An entropy bound for a polygonal well

A particle in the plane has H = −∇² + N (ħ²/2m = 1), where N = max[|y − 3x|, |−2x − 3y|, |2x − 3y|]. Enclose its lowest energy E₀.

Bounds are rounded outwards (lower ones down, upper ones up). Percentage gaps come from the rounded numbers as printed.

Cut the polygon N ≤ 1 into triangles from the origin, which come in opposite pairs. Half of the polygon's sides are
  y − 3x = 1 from (−2/7, 1/7) to (−4/11, −1/11): area 3/77, |∇N|² = 10
  −2x − 3y = 1 from (−4/11, −1/11) to (0, −1/3): area 2/33, |∇N|² = 13
  2x − 3y = 1 from (0, −1/3) to (2/7, −1/7): area 1/21, |∇N|² = 13
So its area is A = 2(3/77 + 2/33 + 1/21) = 68/231, and |∇N|² has the mean μ = 2(30/77 + 26/33 + 13/21)/(68/231) = 415/34.

The logarithmic Sobolev inequality and Gibbs's principle give βE₀ ≥ 2 + ln(πβ/Z) for every β > 0, where Z = ∫exp(−βN) = 2A/β². The best β makes the right side 3. The logarithmic Sobolev bound is E₀ ≥ 3(π/(2eA))^(1/3) = 3(231π/(136e))^(1/3) > 3.756.

The state exp(−aN²/2) has the energy μa + √(π/(4a)). The best width of the trial state gives E₀ ≤ 3(πμ/16)^(1/3) = 3(415π/544)^(1/3) < 4.015.

So 3.756 ≤ E₀ ≤ 4.015, a gap of 6.5% of the upper bound. A grid gives about 3.84 (uncertified).